A donor in a flat parabolic wire

The confinement has ω_x = 1. In effective atomic units and without spin, H = ½p² + ½x² − 1/r. Enclose E, the second level with odd parity under x → −x and even parity under y → −y, in the 2D continuum.

Bounds, including intermediate ones, are rounded outwards (lower ones down, upper ones up). Gaps and percentages come from the printed numbers.

Expanded, H = H₀ − 1/r with H₀ = ½p² + ½x². Its normal modes have Ω = 1 along x, with one quantum of 1 for the odd parity, and motion along y is free. So its spectrum in the sector starts at E₀ = 1.5.

Dropping the harmonic terms leaves the Coulomb level n = 5/2, so E ≥ −2/25. Giving 0.145p² to the attraction puts its level n = 5/2 at −0.08/0.29. Then H₀ − 0.145p² starts at 1.5·√0.71 ≥ 1.2639. Together, E ≥ 0.9880.

To prove E ≥ ε, show that H − ε has at most one negative eigenvalue. For a share t of the kinetic energy, write H − ε = [t(p² + λ²)/2 − 1/r] + W. The bracket is diagonal in the Sturmians, which are Coulomb functions with the common exponent λ and ⟨1/r⟩ = 1. Its entries are tλn − 1, with n = radial nodes + |m| + ½, so only the first few are negative. If W ≥ 0, then W ≥ WP(PWP)⁻¹PW for any projector P (Aronszajn), and with P on a few Sturmians that leaves a finite matrix. For one function φ, with w = ⟨s, Wφ⟩ on each Sturmian s, the determinant changes sign, so that one negative eigenvalue is lifted, if ⟨φ, Wφ⟩ + Σw²/(tλn − 1) < 0. Sturmians left out of a table have w = 0.

Take t = 0.16, λ = 2 and ε = 1.05. Then H₀ − 0.08p² starts at 1.5·√0.84 ≥ 1.3747. That is at least ε + tλ²/2 = 1.37, so W ≥ 0. For the single Sturmian φ with n, abs(m) = 5/2, 1,
  Wφ = [4.2/r − 3.05 + ½x²]φ.
The table has each operator's element between s and φ at λ = 1. By scaling, w is their sum with the weights −3.05/2 = −1.525 and 0.5/2³ = 0.0625, plus 4.2 for s = φ.
s (n, abs(m)) | overlap | x² | w | tλn − 1 | w²/(tλn − 1)
3/2, 1 | −√3/2 | −45√3/8 | 0.7118 | −0.52 | −0.9743
5/2, 1 | 5/2 | 225/8 | 2.145 | −0.2 | −23.01
7/2, 1 | −√2 | −405√2/16 | −0.08065 | 0.12 | 0.05420
7/2, 3 | 0 | −35√30/16 | −0.7488 | 0.12 | 4.673
9/2, 1 | 0 | 63√30/16 | 1.348 | 0.44 | 4.130
9/2, 3 | 0 | 13√210/16 | 0.7359 | 0.44 | 1.231
11/2, 1 | 0 | −9√5/4 | −0.3144 | 0.76 | 0.1301
11/2, 3 | 0 | −√210/4 | −0.2264 | 0.76 | 0.06744
The last column and ⟨φ, Wφ⟩ = 2.145 add up to −12 < 0. That lifts one of the two negative eigenvalues, so E ≥ 1.05.

Now P takes all Sturmians with n ≤ N. The upper bound is Rayleigh–Ritz's in the same shells, with its own λ, and both are checked in interval arithmetic.
N | functions | λ | t | lower | upper | gap/binding | seconds, given λ
5/2 | 2 | 1.5 | 0.2 | 1.11 | 3.4 | 15 | 0.01
7/2 | 4 | 1.2 | 0.22 | 1.16 | 2.08 | 6.0 | 0.01
11/2 | 9 | 2 | 0.091 | 1.248 | 1.65 | 2.6 | 0.01
15/2 | 16 | 2 | 0.076 | 1.289 | 1.49 | 1.3 | 0.01
21/2 | 30 | 2.5 | 0.0451 | 1.324 | 1.416 | 0.60 | 0.02
29/2 | 56 | 2 | 0.0603 | 1.333 | 1.369 | 0.23 | 0.04
41/2 | 110 | 2.5 | 0.041 | 1.3405 | 1.3507 | 0.066 | 0.04
57/2 | 210 | 3 | 0.0295 | 1.3447 | 1.34668 | 0.013 | 0.2
81/2 | 420 | 3 | 0.0292 | 1.34604 | 1.346170 | 8.4e-4 | 0.7
103/2 | 676 | 4 | 0.0175 | 1.3461420 | 1.3461514 | 6.1e-5 | 3
The binding energy obeys 0.1538486 ≤ E₀ − E ≤ 0.1538580, and relative gaps use its lower end. The earlier lower bounds fall short of the best upper one by 927% (free atom), 233% (shared kinetic energy) and 192% (one-function projection).

Keeping only the lowest angular momenta, at N = 57/2 and the same λ, with t searched afresh:
max abs(m) | its weight in ψ at N = 103/2 (uncertified) | lower | upper
1 | 0.0901 | 1.04 | 2.8
3 | 0.3014 | 1.20 | 1.90
5 | 0.2688 | 1.273 | 1.60
7 | 0.1642 | 1.320 | 1.48
9 | 0.0879 | 1.326 | 1.415

The best Ritz function's moments (uncertified) are ⟨1/r⟩ ≈ 0.260, ⟨x²⟩ ≈ 1.48 and ⟨y²⟩ ≈ 26.7.

Other levels, bounded the same way:
sector | level | lower | upper | level − E ≥ | ≤
even in x, even in y | 1 | −1.91609 | −1.91606 | −3.26225 | −3.26220
even in x, odd in y | 1 | 0.14656 | 0.14659 | −1.19960 | −1.19955
odd in x, odd in y | 1 | 1.23367 | 1.23368 | −0.11249 | −0.11246
odd in x, even in y | 1 | 0.77046 | 0.77047 | −0.57570 | −0.57567

Varying a factor on the confining frequencies:
factor | E₀ | binding at least | at most
0.3 | 0.45 | 0.12629 | 0.12630
0.7 | 1.05 | 0.14536 | 0.14539
1 | 1.5 | 0.15384 | 0.15386
1.4 | 2.1 | 0.16184 | 0.16243